Which of P, Q, G, T1 and T2 are needed: 6 electrons in 5 orbitals of [CH₂=CH···H···CH₂CH₃]⁻ with H1 1.31 Å from C2 and 1.32 Å from C7

The reacting complex [CH₂=CH···H···CH₂CH₃]⁻, with H1 1.31 Å from C2 and 1.32 Å from C7, in a straight line. Bond lengths in Å: C2–H4 1.08. We keep 6 electrons in 5 localized RHF/cc-pVDZ orbitals, and freeze the other 28. Filled in the mean field: 1 = σ(C2–H4), 2 = σ(H1–C2), 3 = σ(H1–C7). Empty: 4 = σ*(C2–H4), 5 = σ*(C2–H1–C7).

H = Σ h_pq E_pq + ½ Σ (pq|rs)(E_pq E_rs − δ_qr E_ps), where E_pq = a_p†a_q + b_p†b_q, and a and b annihilate up and down electrons. Our bounds are for this finite model, defined by these rounded integrals, with h_pq = h_qp, (pq|rs) = (qp|rs) = (rs|pq) and all others zero. Repulsion integrals under 8 were replaced by their mean field. All energies are in millihartree.
h11 = −2362, h22 = −2399, h33 = −1944, h44 = −1526, h55 = −1491, h12 = −152, h13 = 37, h14 = −238, h15 = −60, h23 = −208, h24 = −53, h25 = −58, h34 = 6, h35 = 226, h45 = −54
(11|11) = 684, (11|22) = 419, (11|33) = 211, (11|44) = 634, (11|55) = 319, (22|22) = 643, (22|33) = 343, (22|44) = 451, (22|55) = 525, (33|33) = 622, (33|44) = 219, (33|55) = 522, (44|44) = 643, (44|55) = 341, (55|55) = 626
(12|12) = 21, (14|14) = 151, (15|15) = 10, (23|23) = 17, (24|24) = 28, (25|25) = 105, (35|35) = 108, (45|45) = 12
(11|12) = 24, (11|23) = −8, (11|24) = 31, (11|25) = 85, (11|34) = −9, (11|35) = −49, (22|12) = 23, (22|13) = −9, (22|14) = 102, (22|15) = 19, (22|23) = 23, (22|25) = 56, (22|35) = −100, (33|13) = −13, (33|14) = 26, (33|15) = 16, (33|23) = 23, (33|25) = −93, (33|34) = 12, (33|35) = 43, (33|45) = 9, (44|12) = 17, (44|14) = 15, (44|23) = −8, (44|24) = 21, (44|25) = 97, (44|34) = −8, (44|35) = −54, (44|45) = −8, (55|12) = 8, (55|13) = −14, (55|14) = 69, (55|15) = 21, (55|23) = 46, (55|25) = −65, (55|35) = −73
(12|14) = 9, (12|15) = 12, (12|24) = 19, (12|25) = 9, (12|45) = 11, (14|25) = 35, (14|35) = −16, (14|45) = −8, (15|24) = 10, (15|45) = 9, (23|25) = −30, (23|35) = −31, (24|45) = 15, (25|35) = 10

We want the energy E of the lowest singlet to within 0.1. In which order should the standard conditions be added, and which make others redundant? The variational 2-RDM (two-electron reduced density matrix) lower bound, or bootstrap, is a semidefinite program. Its unknowns are the one- and two-body moments (expectation values), and it minimizes ⟨H⟩ under conditions that the true state meets. The moments that it finds, the minimizer, need not be those of any state. They can be taken real, and averaged over spin rotations. They obey the sum rules ⟨N⟩ = 6, ⟨E_pq N⟩ = 6⟨E_pq⟩ and ⟨S²⟩ = 0, with ⟨b_p†a_q S₊⟩ = 0 since S₊ = Σ a_p†b_p annihilates a singlet. The usual conditions are ⟨O†O⟩ ≥ 0 for every O that removes two electrons (the P condition), adds two (Q) or moves one (G), and each splits into a singlet and a triplet block by the spin of O. We start with P alone. We leave aside doublet T2, which is by far the largest block. At each step we try several further conditions, and keep the cheapest that meets the target, or else the cheapest that gains at least nine tenths as much as the best.

For orbital 1, say, α1 = a1†a1, β1 = b1†b1, α1′ = 1 − α1, n1 = E11, m1 = 2 − n1, S1 is its spin, and z1 projects on zero occupation. A configuration lists the number of electrons in each orbital. The upper bound comes from a trial state, here the lowest singlet eigenvector, at −7672.278. Its main configurations, with their weights rounded down, are 22200 98.5%, 02220 0.68%, 22002 0.32%, 20202 0.27%, 11211 0.09%, 12111 0.02%. Numbers are computed in floating point unless they are called proved. Proved bounds are rounded outwards. Unproved energies and gains can be off by 1 in their last digit, as we round them so that they add up. Working uses the printed numbers, an expectation value given without working uses the unrounded moments, and a 0 may be a small number rounded.

Step 1. P alone gives −10179.686, which leaves a gap of 2507.408. We show a few of the moments, rounded, in units of 10⁻³. We mostly pick ones that differ a lot from the trial state's, or that a test below depends on.
moment | meaning | trial state | minimizer
m2 | holes in σ(H1–C2) | 7 | 1529
z1 | σ(C2–H4) empty | 7 | −1845
z3 | σ(H1–C7) empty | 3 | −1591
m1m3 | holes in σ(C2–H4) times holes in σ(H1–C7) | 0 | 5418
S1·S3 | spin correlation of σ(C2–H4) and σ(H1–C7) | 0 | −1850
E21 | an electron from σ(C2–H4) to σ(H1–C2) | 1 | 473
E32 | an electron from σ(H1–C2) to σ(H1–C7) | 1 | 957
Against the trial state, the minimizer changes the terms of H that move no electrons by −1787.53. Among the others, it saves most on moving an electron from σ(H1–C2) to σ(H1–C7) (−470.39), then an electron from σ(C2–H4) to σ(H1–C2) (−144.64).

To find the numbered tests, we scan thousands of simple inequalities at the minimizer, and pick a few that it breaks, favouring short ones with a large estimated gain.

(1) This tests the spins and occupations of σ(C2–H4) and σ(H1–C7) with the G operators u = a1†a3 and v = b1†b3.
⟨u†u⟩ = ⟨α1′α3⟩ = ⟨α1′ − α1′α3′⟩ = −437 − 738 = −1175, which is already impossible
⟨v†v⟩ = ⟨β1′β3⟩ = ⟨β1′ − β1′β3′⟩ = −437 − 738 = −1175, which is already impossible
⟨u†v⟩ = ⟨a1†b3†b1a3⟩ = 1233
For O = u − v, ⟨O†O⟩ = −1175 + (−1175) − 2(1233) = −4816, which is impossible. The trial state gives 15.

Erdahl's T1 condition is ⟨O†O + OO†⟩ ≥ 0 for any sum O of products of three annihilators. The three-body terms cancel. T2 is like T1, but for products of a creator followed by two annihilators. Doublet or quartet limits O to that spin.
A condition's cost is its number of Lagrange multipliers: one for an equation or inequality, and r(r + 1)/2 for each spin block with r rows, which makes 1000 for P, Q and G. Its least eigenvalue is that of its matrix at the current minimizer, in the moments' units, with a row for each distinct product of operators. Its gain is the rise in the bound when we add it and solve again.
condition | cost | least eigenvalue | gain
singlet Q | 120 | −1983 | 2272.328
triplet Q | 55 | −500 | 1364.393
singlet G | 325 | −5966 | 2492.484
triplet G | 325 | −2983 | 2417.384
doublet T1 | 820 | −1992 | 2492.136
quartet T1 | 55 | −500 | 1364.393
quartet T2 | 1275 | −2983 | 2500.940
We keep singlet Q, and the gap falls to 235.080.

Step 2.
moment | meaning | trial state | minimizer
m2 | holes in σ(H1–C2) | 7 | 194
n5 | electrons in σ*(C2–H1–C7) | 14 | 236
E52 | an electron from σ(H1–C2) to σ*(C2–H1–C7) | −11 | −154
E52m3 | an electron from σ(H1–C2) to σ*(C2–H1–C7), times holes in σ(H1–C7) | 0 | −914
E53E32 | electrons from σ(H1–C7) to σ*(C2–H1–C7) and from σ(H1–C2) to σ(H1–C7) | 0 | −863

(2) This tests the amplitude for moving an electron from σ(H1–C2) to σ*(C2–H1–C7) with the Q operators u = b2†b3† and v = b3†b5†.
⟨u†u⟩ = ⟨β2′β3′⟩ = 8
⟨v†v⟩ = ⟨β3′β5′⟩ = ⟨β3′ − β3′β5⟩ = 61 − 61 = 0
⟨u†v⟩ = ⟨b5†b2β3′⟩ = −296
For O = u + v, ⟨O†O⟩ = 8 + 0 + 2(−296) = −584, which is impossible. The trial state gives 0.

T2′ extends T2 by letting each of its two squares add its own single annihilators, on any of the same orbitals, to O.
(3) This tests the amplitude for moving an electron from σ(H1–C2) to σ*(C2–H1–C7) with the T2′ operators u = α3′a5 and v = α5a2, writing (u,v) for ⟨u†v + vu†⟩.
(u,u) = ⟨α3′α5 + α3′α5′⟩ = ⟨α3′⟩ = 61
(v,v) = ⟨α2α5 + α2′α5⟩ = ⟨α5⟩ = 118
(u,v) = ⟨−a5†a2α3′⟩ = 296
For O = u − v, (O,O) = 61 + 118 − 2(296) = −413, which is impossible. The trial state gives 10.3.

condition | cost | least eigenvalue | gain
triplet Q | 55 | −310 | 210.476
singlet G | 325 | −840 | 228.518
triplet G | 325 | −180 | 209.307
doublet T1 | 820 | −431 | 231.898
quartet T1 | 55 | −310 | 210.476
quartet T2 | 1275 | −493 | 233.055
We keep triplet Q, and the gap falls to 24.604.

Step 3.
moment | meaning | trial state | minimizer
m1n5 | holes in σ(C2–H4) times electrons in σ*(C2–H1–C7) | 1 | 50
n4n5 | electrons in σ*(C2–H4) times electrons in σ*(C2–H1–C7) | 1 | 45
E41² | a pair from σ(C2–H4) to σ*(C2–H4) | −166 | −244
E41E52 | electrons from σ(C2–H4) to σ*(C2–H4) and from σ(H1–C2) to σ*(C2–H1–C7) | −55 | −350
E51E42 | electrons from σ(C2–H4) to σ*(C2–H1–C7) and from σ(H1–C2) to σ*(C2–H4) | 6 | 207

(4) This tests the amplitude for moving two electrons from σ(C2–H4) and σ(H1–C2) to σ*(C2–H4) and σ*(C2–H1–C7) with the T2 operators u = b1†a1a2, v = b4†a1a5 and w = b1†a4a5.
(u,u) = ⟨α1β1′α2 + α1′β1α2′⟩ = ⟨β1′ − α1′β1′ + α1′α2′ − β1′α2′⟩ = 12 − 15 + 9 − 7 = −1, which is already impossible
(v,v) = ⟨α1β4′α5 + α1′β4α5′⟩ = ⟨α5 + α1′β4 − α1′α5 − β4α5⟩ = 15 + 12 − 12 − 10 = 5
(w,w) = ⟨β1′α4α5 + β1α4′α5′⟩ = ⟨1 − β1′ − α4 − α5 + β1′α4 + β1′α5 + α4α5⟩ = 1000 − 12 − 13 − 15 + 12 + 12 + 13 = 997
(u,v) = ⟨−a5†b1†b4a2⟩ = 0
(u,w) = ⟨a4†a5†a2a1⟩ = −93
(v,w) = ⟨−a4†b4†b1a1⟩ = 122
For O = 8u − 6v + w, (O,O) = 64(−1) + 36(5) + 997 − 96(0) + 16(−93) − 12(122) = −1839, which is impossible. The trial state gives 452.

(5) This tests the amplitude for moving a pair from σ(C2–H4) to σ*(C2–H4) with the T1 operators u = a1a2b4, v = a1b1a5 and w = a4b4a5.
(u,u) = ⟨α1α2β4 + α1′α2′β4′⟩ = ⟨β4 + α1′α2′ − α1′β4 − α2′β4⟩ = 13 + 9 − 12 − 9 = 1
(v,v) = ⟨α1β1α5 + α1′β1′α5′⟩ = ⟨α5 + α1′β1′ − α1′α5 − β1′α5⟩ = 15 + 15 − 12 − 12 = 6
(w,w) = ⟨α4β4α5 + α4′β4′α5′⟩ = ⟨1 − α4 − β4 − α5 + α4β4 + α4α5 + β4α5⟩ = 1000 − 13 − 13 − 15 + 16 + 13 + 10 = 998
(u,v) = ⟨−a5†b1†b4a2⟩ = 0
(u,w) = ⟨−a4†a5†a2a1⟩ = 93
(v,w) = ⟨a4†b4†b1a1⟩ = −122
For O = 7u − 6v − w, (O,O) = 49(1) + 36(6) + 998 − 84(0) − 14(93) + 12(−122) = −1503, which is impossible. The trial state gives 450.

condition | cost | least eigenvalue | gain
singlet G | 325 | −85 | 22.171
triplet G | 325 | −6.1 | 2.797
doublet T1 | 820 | −35 | 21.423
quartet T1 | 55 | 0 | 0.000
quartet T2 | 1275 | −36 | 22.586
The last addition has cut the gain of triplet G from 209.307 to 2.797. We keep singlet G, and the gap falls to 2.433.

Step 4. The unit is now 10⁻⁴.
moment | meaning | trial state | minimizer
m1n5 | holes in σ(C2–H4) times electrons in σ*(C2–H1–C7) | 15 | 149
m2n4 | holes in σ(H1–C2) times electrons in σ*(C2–H4) | 20 | 115
n4n5 | electrons in σ*(C2–H4) times electrons in σ*(C2–H1–C7) | 14 | 135
E52² | a pair from σ(H1–C2) to σ*(C2–H1–C7) | −1056 | −1232
E51E42 | electrons from σ(C2–H4) to σ*(C2–H1–C7) and from σ(H1–C2) to σ*(C2–H4) | 57 | −563
Against the trial state, the minimizer changes the terms of H that move no electrons by +3.48. Among the others, it saves most on moving a pair from σ(H1–C2) to σ*(C2–H1–C7) (−1.85), then a pair from σ(C2–H4) to σ*(C2–H4) (−1.42), then two electrons from σ(C2–H4) and σ(H1–C2) to σ*(C2–H4) and σ*(C2–H1–C7) (−0.81).
With K = n4 + n5 electrons excited, ⟨K(K − 1)⟩/⟨K⟩ would be 1 for double excitations alone. It is 1.01 in the trial state and 1.90 in the minimizer, whose excitations come in larger bunches.

(6) This tests the amplitude for moving a pair from σ(C2–H4) to σ*(C2–H4) with the T2 operators u = b1†b2a4, v = b1†a1b5 and w = b4†a1b2.
(u,u) = ⟨β1′β2α4 + β1β2′α4′⟩ = ⟨β2′ − β1′β2′ + β1′α4 − β2′α4⟩ = 44 − 22 + 64 − 32 = 54
(v,v) = ⟨α1β1′β5 + α1′β1β5′⟩ = ⟨α1′ − α1′β1′ − α1′β5 + β1′β5⟩ = 76 − 78 − 44 + 31 = −15, which is already impossible
(w,w) = ⟨α1β2β4′ + α1′β2′β4⟩ = ⟨1 − α1′ − β2′ − β4 + α1′β2′ + α1′β4 + β2′β4⟩ = 10000 − 76 − 44 − 79 + 26 + 64 + 25 = 9916
(u,v) = ⟨−a1†b5†b2a4⟩ = −15
(u,w) = ⟨a4†b4†b1a1⟩ = −877
(v,w) = ⟨−b4†b5†b2b1⟩ = −12
For O = 13u + 12v + w, (O,O) = 169(54) + 144(−15) + 9916 + 312(−15) + 26(−877) + 24(−12) = −10888, which is impossible. The trial state gives 3838.

(7) This tests the amplitude for moving a pair from σ(C2–H4) to σ*(C2–H4) with the G operators u = b1†a4, v = b2†a5 and w = b4†a1.
⟨u†u⟩ = ⟨β1′α4⟩ = 64
⟨v†v⟩ = ⟨β2′α5⟩ = 39
⟨w†w⟩ = ⟨α1β4′⟩ = ⟨1 − α1′ − β4 + α1′β4⟩ = 10000 − 76 − 79 + 64 = 9909
⟨u†v⟩ = ⟨−a5†b1†b2a4⟩ = 6
⟨u†w⟩ = ⟨−a4†b4†b1a1⟩ = 877
⟨v†w⟩ = ⟨−a5†b4†b2a1⟩ = 269
For O = 10u + 3v − w, ⟨O†O⟩ = 100(64) + 9(39) + 9909 + 60(6) − 20(877) − 6(269) = −2134, which is impossible. The trial state gives 764.

condition | cost | least eigenvalue | gain
triplet G | 325 | −49 | 1.401
doublet T1 | 820 | −48 | 2.179
quartet T1 | 55 | 0 | 0.000
quartet T2 | 1275 | −49 | 2.362
We keep quartet T2, and the gap falls to 0.071.

That meets the target. Have later blocks made earlier ones redundant? We try without each, as long as one of P, Q and G stays whole to keep the moments bounded.
without | cost saved | gap
singlet P | 120 | 0.106
triplet P | 55 | 0.071
singlet Q | 120 | 0.349
triplet Q | 55 | 0.079
singlet G | 325 | 2.018
quartet T2 | 1275 | 2.433
We drop triplet P, the most costly that the target can spare.

without | cost saved | gap
singlet P | 120 | 0.106
singlet G | 325 | 2.018
quartet T2 | 1275 | 2.433
The target needs each of these.

We are left with singlet P, singlet Q, triplet Q, singlet G and quartet T2, which cost 1895 and leave 0.071. For comparison, P, Q and G leave 1.032, and all nine blocks leave 0.044. Adding all of T2′ to those, at a cost of 10455, would leave 0.001.

For the conditions that we kept, the Lagrange multipliers write H as a constant plus terms with nonnegative expectation values (a sum-of-squares certificate, too long to print). Rounding them and the trial state, checking in exact arithmetic and rounding the result outwards proves −7672.350 ≤ E ≤ −7672.277.
Evaluating the certificate in the trial state shows where the remaining gap is, rounded so as to add up: 0.017 in singlet P, 0.007 in singlet Q, 0.001 in triplet Q, 0.030 in singlet G and 0.016 in quartet T2.